Weighted clusters for a compass-type model on a bond-depleted triangular lattice, K = (1, 1)

Spins 1/2 with Pauli matrices σ = (X, Y, Z) sit on an infinite triangular lattice with 1/4 of its bonds removed. Its 2D cell has four sites (A, B1 to B3), and B2(0,−1) is B2 shifted by (0,−1) cells. Each cell's nine bonds form two symmetry classes:
class 1, K₁ = 1: x-bonds B1–B2, B1–B3, B2–B3 (making triangles)
class 2, K₂ = 1: y-bonds A–B1, A–B2(0,−1), A–B3(−1,0); z-bonds A–B1(0,−1), A–B2(−1,0), A–B3 (making a connected net)
H = Σ K σᵞᵢσᵞⱼ counts each bond once. Here γ is the bond's own axis. Bound the ground-state energy per site, e.

Bounds are rounded outwards (lower ones down, upper ones up). Gaps and percentages come from the printed numbers.

Let k₁, k₂ be the means of ⟨σᵞσᵞ⟩ over each class. Then e = 0.75 k₁ + 1.5 k₂. A symmetry that permutes the bonds' axes permutes X, Y and Z with them, by a rotation that includes time reversal if the permutation is odd. A site's half of its bonds splits by axis into anticommuting sums, with norms (1.5, 1.5) at A and (1, 0.5, 0.5) at B1. Their squares add, so e ≥ −(1/4)√(1.5² + 1.5²) − (3/4)√(1² + 0.5² + 0.5²) ≥ −1.4489.

Any state bounds e from above. These repeat a unit along the given cell vectors, perhaps with commuting or disjoint gates on top, so that interval arithmetic can evaluate them on the infinite lattice.
optimized unit | repeated by | e ≤
four unentangled spins | (1,0) (0,1) | −0.75 + 10⁻⁶
four spins with 9 commuting gates exp(−iθSᶻSᶻ), one a bond, in local axes | (1,0) (0,1) | −0.9518
one 16-site cluster | (2,−2) (1,1) | −0.9332
one 12-site cluster joined by three 4-site gates | (1,1) (1,−2) | −0.9708

For Anderson's cluster bound, spread one cell's total couplings, 3 for k₁ and 6 for k₂, over the matching terms in a cluster, to make an operator W. Averaged over its symmetry copies, ⟨W⟩ = 4e in the ground state, so e ≥ λ/4 for its lowest eigenvalue λ. The weights can be tuned, and other terms added with weights that cancel over equivalent places, since neither changes that average. These are five of 46 clusters tried with tuned weights, each the best trade-off of bound and simplicity in its size range, except IV, picked as a weaker contrast:
I, B1 with its four neighbours: B1, B2, B3, A, A(0,1)
II, a class-1 triangle with its three neighbours: B1, B2, B3, A, A(1,0), A(0,1)
III, a class-2 bond with six of its seven neighbours and one further site: A, B1, B3, B2, B2(−1,0), B3(−1,0), A(0,1), B1(0,−1), A(1,0)
IV, A with its six neighbours and three further sites: A, B1, B3, B1(0,−1), B2(−1,0), B2(0,−1), B3(−1,0), B2, B1(−1,0), B3(0,−1)
V, B1 with its four neighbours and six further sites: B1, B2, B3, A(1,0), A, A(0,1), B2(−1,0), B3(−1,1), A(−1,1), B3(−1,0), B2(−1,1)

The table has certified lower bounds on e, with the number of free weights in brackets. The gap is from a row's best bound to the best trial state's energy, relative to that energy's magnitude, 0.9708.
cluster | sites | bonds by class | equal weights | tuned weights | added pair terms | added four-site terms | gap | seconds
I | 5 | 3+4 | −1.1324 | −1.1063 (2) | −1.1063 (7) | −1.0999 (17) | 13% | 0.1
II | 6 | 3+6 | −1.0999 | none free | none free | none free | 13% | <0.1
III | 9 | 4+9 | −1.1438 | −1.0620 (11) | −1.0511 (75) | not run | 8.3% | 2
IV | 10 | 9+6 | −1.1881 | −1.1665 (1) | −1.1665 (3) | not run | 20% | 0.3
V | 11 | 5+12 | −1.1178 | −1.0537 (7) | −1.0536 (49) | not run | 8.5% | 5
On III, tuned weights close 47% of the gap from −1.1438 and added pair terms 6.3%. The 9 sites of III beat the 10 of IV by 0.1154.

Number the sites of V from 1 to 11. Each row's terms share its weight evenly.
for | terms | equal weight | mean in a ground state of that W | tuned weight
k₁ | 1–2, 1–3 | 1.2 | −0.251 | 2
k₁ | 2–3 | 0.6 | −0.246 | 0.9
k₁ | 7–10, 8–11 | 1.2 | −0.567 | 0.1
k₂ | 1–5, 1–6 | 1 | −0.573 | 1.9
k₂ | 2–4, 3–4 | 1 | −0.609 | 1.3
k₂ | 2–6, 3–5 | 1 | −0.522 | 1.7
k₂ | 5–7, 6–8 | 1 | −0.422 | 0.5
k₂ | 5–10, 6–11 | 1 | −0.618 | 0.5
k₂ | 7–9, 8–9 | 1 | −0.598 | 0.1
Equal weights let k₂ be −0.618 on 5–10 but −0.422 on the equivalent 5–7. Tuning gives these two terms the weights 0.25 and 0.25, and both means become −0.580 in a mixture of the tuned W's lowest states. With these rounded weights, interval Cholesky factorization proves W ≥ −4.2160, so e ≥ −1.0540. The table's −1.0537 comes from a separate certificate, with the weights tuned to seven decimals.

The best lower bound is the table's entry for III with added pair terms, whose certificate isn't printed. So −1.0511 ≤ e ≤ −0.9708, which is 0.2208 to 0.3011 below the unentangled state's −0.75. Diagonalizing 16 sites with periods (2,−2) (1,1) gives an uncertified −0.9944.
uncertified mean | optimum of cluster III | best trial state | difference × coefficient in e
k₁ | −0.2431 | −0.2409 | 0.0017
k₂ | −0.5792 | −0.5268 | 0.0786
The last column adds up to 0.0803, which is cluster III's gap.

Retuning cluster V, without added terms, at other values of K₂ gives these bounds, beside its uncertified means:
K₂ | e ≥ | k₁ | k₂
0.25 | −0.4310 | −0.32 | −0.51
0.5 | −0.6297 | −0.29 | −0.55
0.75 | −0.8386 | −0.27 | −0.57
1.25 | −1.2729 | −0.23 | −0.59
1.5 | −1.4950 | −0.21 | −0.60
2 | −1.9449 | −0.18 | −0.60
Used as a trial state at another K₂, the original ground state has energy e + (1.5 k₂)(K₂ − 1), which can't be below that row's bound. Since e ≤ −0.9708, K₂ = 2 gives k₂ ≥ (−1.9449 + 0.9708)/1.5 ≥ −0.650 and K₂ = 0.25 gives k₂ ≤ (−0.4310 + 0.9708)/(−1.125) ≤ −0.479.